Replacing the long-range repulsion in an acyclic C₁₂H₁₄ non-Kekulé diradical by a short-range lower bound

The molecule is C₁₂H₁₄, with the SMILES [CH2]C=C(C(=C)C=C)C(=C)C([CH2])=C. Its 12 carbons, numbered in that order, have one π orbital each, and the 11 bonds are 1–2–3–4–5, 6–7, 8–9, 10–11, 3–8, 4–6, 8–10 and 10–12. The Hamiltonian is H = −t Σ hᵢⱼ + U Σ nᵢ↑nᵢ↓ + Σ Vᵢⱼ(nᵢ − 1)(nⱼ − 1), where hᵢⱼ = Σσ (c†ᵢσ cⱼσ + h.c.) hops along a bond. Here t = 2.4 eV and U = 11.26 eV. The geometry is idealized as flat, with bonds of 1.4 Å and 120° angles; 1–2–3–8, 2–3–4–5, 2–3–8–9, 3–4–6–7 and 3–8–10–11 are trans. The last sum has each pair of atoms once. At r Å apart, Vᵢⱼ is Ohno's form U/√(1 + (Ur/14.4)²) rounded to 0.01 eV, which at the shortest distances gives 7.59 eV at 1.40 Å, 5.25 eV at 2.425 Å and 4.68 eV at 2.80 Å.

E₀ is the lowest energy of this finite Pariser–Parr–Pople model with 12 π electrons. How much of the repulsion can a short-range model keep, while staying below it as an operator?

Bounds are rounded outwards (lower ones down, upper ones up), and the uniform repulsion W is rounded down. Errors come from the printed numbers.

Up to one-body terms the repulsion is ½Σᵢⱼ Vᵢⱼnᵢnⱼ, with Vᵢᵢ = U. Some of its rows are:
atom 1: 11.26, 7.59, 5.25, 4.68, 3.28, 5.25, 3.67, 3.67, 2.87, 3.28, 2.51, 3.67
atom 2: 7.59, 11.26, 7.59, 5.25, 3.67, 4.68, 3.28, 5.25, 3.67, 4.68, 3.28, 5.25
atom 3: 5.25, 7.59, 11.26, 7.59, 5.25, 5.25, 3.67, 7.59, 5.25, 5.25, 3.67, 4.68
atom 4: 4.68, 5.25, 7.59, 11.26, 7.59, 7.59, 5.25, 5.25, 4.68, 3.67, 2.87, 3.28
atom 5: 3.28, 3.67, 5.25, 7.59, 11.26, 5.25, 4.68, 4.68, 5.25, 3.28, 2.77, 2.77
atom 6: 5.25, 4.68, 5.25, 7.59, 5.25, 11.26, 7.59, 3.67, 3.28, 2.87, 2.31, 2.77

Put xᵢ = nᵢ − 1, so that Σxᵢ = 0; all eigenvalues below are on such neutral vectors. If V − W is positive semidefinite on them, dropping ½x·(V − W)x can only lower the energy. This is Onsager's argument, and it leaves the repulsion W and a one-body potential. The simpler model's ground state, tried in the full H, also gives an upper bound. A uniform on-site W can be as large as V's least eigenvalue, 1.699 eV, whose charge pattern is (0.07, −0.24, 0.55, −0.42, 0.13, 0.18, −0.07, −0.50, 0.16, 0.34, −0.11, −0.09). With W = 1.69 eV, the dropped term's mean in H's numerical ground state is spread over V's eigenvectors as follows.

eigenvalue v | ⟨x²⟩ along it | ½(v − 1.69)⟨x²⟩
1.699 | 0.6485 | 0.003
2.087 | 0.6269 | 0.124
2.543 | 0.5936 | 0.253
3.438 | 0.5190 | 0.454
3.910 | 0.5125 | 0.569
5.395 | 0.3048 | 0.565
6.036 | 0.2481 | 0.539
6.618 | 0.1884 | 0.464
10.248 | 0.0971 | 0.415
12.198 | 0.1052 | 0.553
19.074 | 0.0362 | 0.315

A small semidefinite program then chooses, for each of three ranges, a W that is positive semidefinite on neutral vectors and makes that mean nearly least, and V − W ⪰ 0 is checked exactly after rounding. The longest-ranged W is not shown. The table has each entry where some W isn't 0.

atom or pair | V | W on-site | W up to one bond
1 | 11.26 | 4.64 | 5.65
2 | 11.26 | 1.23 | 4.16
3 | 11.26 | 1.74 | 3.31
4 | 11.26 | 1.29 | 4.21
5 | 11.26 | 3.48 | 4.41
6 | 11.26 | 1.39 | 3.84
7 | 11.26 | 4.15 | 6.00
8 | 11.26 | 1.43 | 4.37
9 | 11.26 | 3.33 | 4.96
10 | 11.26 | 0.28 | 3.47
11 | 11.26 | 4.86 | 5.28
12 | 11.26 | 5.48 | 4.29
1–2 | 7.59 | 0 | 1.87
2–3 | 7.59 | 0 | 0.96
3–4 | 7.59 | 0 | 1.12
3–8 | 7.59 | 0 | 1.05
4–5 | 7.59 | 0 | 1.40
4–6 | 7.59 | 0 | 1.24
6–7 | 7.59 | 0 | 1.55
8–9 | 7.59 | 0 | 1.73
8–10 | 7.59 | 0 | 1.08
10–11 | 7.59 | 0 | 1.08
10–12 | 7.59 | 0 | 0.95

Each interacting model's energy is certified by Barta's inequality in Lieb's cone of spin-reflection-positive states, in about 13 s. The best determinant found, which breaks spin symmetry with |n↑ − n↓| up to 0.69, gives −21.676 eV, which is 1.481 eV above the last row's upper bound. Errors are measured from that bound, as shares of this correlation energy.

W | largest eigenvalue of V − W | dropped term's mean in H's state | Σ⟨nᵢ↑nᵢ↓⟩ in the simpler model | E₀ ≥ | E₀ ≤ | lower bound's error
none (Hartree) | 19.07 | 7.533 | degenerate | −32.672 | – | 642%
uniform on-site | 17.38 | 4.254 | 2.44 | −28.238 | −22.081 | 343%
on-site | 16.50 | 2.742 | 2.18 | −26.332 | −22.610 | 214%
up to one bond | 12.62 | 1.445 | 2.09 | −24.735 | −22.998 | 107%
up to two bonds | 10.26 | 0.961 | 2.04 | −24.200 | −23.056 | 70%
all of V | 0.00 | 0.000 | 1.94 | −23.158 | −23.157 | –

Cutting V off in the fluctuations x, while keeping the one-body potential, isn't safe. Taking U alone or U and the bonds' Vᵢⱼ as W leaves least eigenvalues of −9.56 and −11.68 eV in V − W, and gives energies of about −13.354 and −26.899 eV, the first of which is above E₀.